Bound states of a waveguide link with two leads

· · · · · · · · ↑ ·
· · · · · · · A B ·
· · · · · · · C · ·
· · D · · · E F · ·
· · G · · · H I J K
· L M N O P Q · · ·
← R · · · S · · · ·
· · · · T U · · · ·

A to U are unit squares. Each arrow continues its row or column to infinity. With hard walls, bound the eigenvalues λₙ of −∇² below the continuum.

Bounds are rounded outwards (lower ones down, upper ones up). Gaps and binding energies come from the printed numbers.

The leads are 1 wide, so the continuum's edge is π² = 9.869604. Hersch's method gives each shared border its own number p, and adds p∫ψ² over that border to the energy on one side and −p∫ψ² on the other, which changes nothing in total. Each piece then separates into intervals with these Robin coefficients at their ends (∞ at walls), and λ₁ is at least the lowest piece's level. The table gives each interval's two coefficients and its ground state, with rounded constants and coordinates measured within the piece, and adds up the exact levels, each rounded down.

piece | x ends: ground state | y ends: ground state | level ≥
A | (∞, 1.5): sin(2.17x) | (−1.25, ∞): sinh(0.888(1−y)) | 4.72 − 0.79 = 3.93
B | (−1.5, ∞): sinh(1.29(1−x)) | (∞, 2.44): sin(2.37y) | −1.66 + 5.61 = 3.95
C | (∞, ∞): sin(πx) | (−2.42, 1.25): cosh(2.43(1−y) + 0.57) | 9.86 − 5.92 = 3.94
D | (∞, ∞): sin(πx) | (−2.47, ∞): sinh(2.43(1−y)) | 9.86 − 5.92 = 3.94
E | (∞, −0.44): sin(1.23x) | (−0.02, ∞): sin(1.56(1−y)) | 1.50 + 2.42 = 3.92
F | (0.44, ∞): sin(1.81(1−x)) | (−0.38, 2.42): sin(0.809(1−y) + 0.32) | 3.27 + 0.65 = 3.92
G | (∞, ∞): sin(πx) | (−2.43, 2.47): sinh(2.43(1−y) + 2.4) | 9.86 − 5.91 = 3.95
H | (∞, 0.32): sin(1.75x) | (1.2, 0.02): cos(0.932y − 0.91) | 3.06 + 0.86 = 3.92
I | (−0.32, 2.43): sin(0.875(1−x) + 0.35) | (∞, 0.38): sin(1.78y) | 0.76 + 3.17 = 3.93
J | (−2.43, 2.47): sinh(2.43(1−x) + 2.4) | (∞, ∞): sin(πy) | −5.91 + 9.86 = 3.95
K | (−2.47, ∞): sinh(2.43(1−x)) | (∞, ∞): sin(πy) | −5.92 + 9.86 = 3.94
L | (∞, −1.25): sinh(0.888x) | (1.5, ∞): sin(2.17(1−y)) | −0.79 + 4.72 = 3.93
M | (1.25, −1.29): cosh(1.29x + 2.0) | (∞, 2.43): sin(2.37y) | −1.68 + 5.61 = 3.93
N | (1.29, −2.42): cosh(2.43x + 0.59) | (∞, ∞): sin(πy) | −5.92 + 9.86 = 3.94
O | (2.42, −2.43): cosh(2.43x + 3.1) | (∞, ∞): sin(πy) | −5.91 + 9.86 = 3.95
P | (2.43, −1.35): sinh(1.29x + 0.59) | (2.42, ∞): sin(2.37(1−y)) | −1.67 + 5.60 = 3.93
Q | (1.35, ∞): sin(2.13(1−x)) | (∞, −1.2): sinh(0.790y) | 4.55 − 0.63 = 3.92
R | (2.44, ∞): sin(2.37(1−x)) | (∞, −1.5): sinh(1.29y) | 5.61 − 1.66 = 3.95
S | (∞, ∞): sin(πx) | (1.51, −2.42): cosh(2.43y + 0.73) | 9.86 − 5.90 = 3.96
T | (∞, −2.47): sinh(2.43x) | (∞, ∞): sin(πy) | −5.92 + 9.86 = 3.94
U | (2.47, ∞): sin(2.38(1−x)) | (∞, −1.51): sinh(1.30y) | 5.64 − 1.70 = 3.94

The leads at B and R, with p = −2.44, have π² − 2.44² ≥ 3.91. So λ₁ ≥ 3.91.

Cutting off a lead 1.5 widths down with a Robin wall of coefficient κ leaves a tail that costs at least its threshold minus κ². So λₙ is at least the smaller of that and the cut region's n-th level, which finite elements bound by Lehmann–Goerisch. The same functions, with tails that decay at the rate κ, give upper bounds. Binding is the edge minus the upper bound.

n | κ | lower | upper | binding/edge | gap/binding
1 | 2.361 | 4.29304 | 4.29307 | 56.5% | 0.00054%
2 | 1.533 | 7.51777 | 7.51817 | 23.8% | 0.017%
3 | 1.508 | 7.59419 | 7.59465 | 23.1% | 0.020%
4 | 1.175 | 8.48735 | 8.48752 | 14.0% | 0.012%
5 | 0.8209 | 9.19518 | 9.19539 | 6.83% | 0.031%
6 | 0.7872 | 9.24943 | 9.24966 | 6.28% | 0.037%
7 | 0.3697 | 9.73247 | 9.73282 | 1.39% | 0.26%

Neumann cuts at the arrows' tails leave level 8 at or above 9.932, so exactly seven levels lie below the edge. The maps give the trial probabilities in percent (uncertified), with the sign of ψ, or ± where both signs matter.

n = 1, with under 1% in the leads:
 ·  ·  ·  ·  ·  · <1 <1  ·
 ·  ·  ·  ·  ·  ·  1  ·  ·
 · <1  ·  ·  · 20 25  ·  ·
 · <1  ·  ·  · 25 27  1 <1
<1 <1 <1 <1 <1  1  ·  ·  ·
<1  ·  ·  · <1  ·  ·  ·  ·
 ·  ·  · <1 <1  ·  ·  ·  ·

n = 2, with 1% in the leads:
  ·   ·   ·   ·   ·   ·  <1  <1   ·
  ·   ·   ·   ·   ·   ·  <1   ·   ·
  ·  <1   ·   ·   ·  <1  <1   ·   ·
  ·  +9   ·   ·   ·  +1  <1  <1  <1
+18 +39  +6  +2 +10  +4   ·   ·   ·
 +7   ·   ·   ·  +3   ·   ·   ·   ·
  ·   ·   ·  <1  <1   ·   ·   ·   ·

n = 3, with under 1% in the leads:
  ·   ·   ·   ·   ·   ·  <1  <1   ·
  ·   ·   ·   ·   ·   ·  <1   ·   ·
  ·  <1   ·   ·   ·  −1  −2   ·   ·
  ·  −2   ·   ·   ·  +4  <1  <1  <1
 −5 −10  −1  +5 +40 +16   ·   ·   ·
 −2   ·   ·   · +11   ·   ·   ·   ·
  ·   ·   ·  <1  +1   ·   ·   ·   ·

n = 4, with 11% in the leads:
  ·   ·   ·   ·   ·   · +36 +35   ·
  ·   ·   ·   ·   ·   · +13   ·   ·
  ·  <1   ·   ·   ·  <1  +2   ·   ·
  ·  <1   ·   ·   ·  −1  −1  <1  <1
 <1  <1  <1  <1  +1  <1   ·   ·   ·
 <1   ·   ·   ·  <1   ·   ·   ·   ·
  ·   ·   ·  <1  <1   ·   ·   ·   ·

n = 5, with 10% in the leads:
  ·   ·   ·   ·   ·   ·  +1  +3   ·
  ·   ·   ·   ·   ·   ·  −3   ·   ·
  ·  <1   ·   ·   ·  ±2 −13   ·   ·
  ·  −2   ·   ·   · +16  ±2  <1  <1
 +4  −4  −3  −3  −3  +7   ·   ·   ·
+12   ·   ·   ·  −5   ·   ·   ·   ·
  ·   ·   ·  −1  −6   ·   ·   ·   ·

n = 6, with 17% in the leads:
  ·   ·   ·   ·   ·   ·  <1  −1   ·
  ·   ·   ·   ·   ·   ·  +1   ·   ·
  ·  <1   ·   ·   ·  ±1  +6   ·   ·
  ·  −5   ·   ·   ·  −7  ±1  <1  <1
 +8  −9  −3  <1  +2  −3   ·   ·   ·
+24   ·   ·   ·  +4   ·   ·   ·   ·
  ·   ·   ·  +2  +6   ·   ·   ·   ·

n = 7, with 3% in the leads:
  ·   ·   ·   ·   ·   ·  <1  +1   ·
  ·   ·   ·   ·   ·   ·  −3   ·   ·
  ·  <1   ·   ·   ·  −2  −7   ·   ·
  ·  <1   ·   ·   ·  +2  +4  +2  <1
 <1  <1  <1  −3  −6  ±1   ·   ·   ·
 <1   ·   ·   · +11   ·   ·   ·   ·
  ·   ·   · +13 +42   ·   ·   ·   ·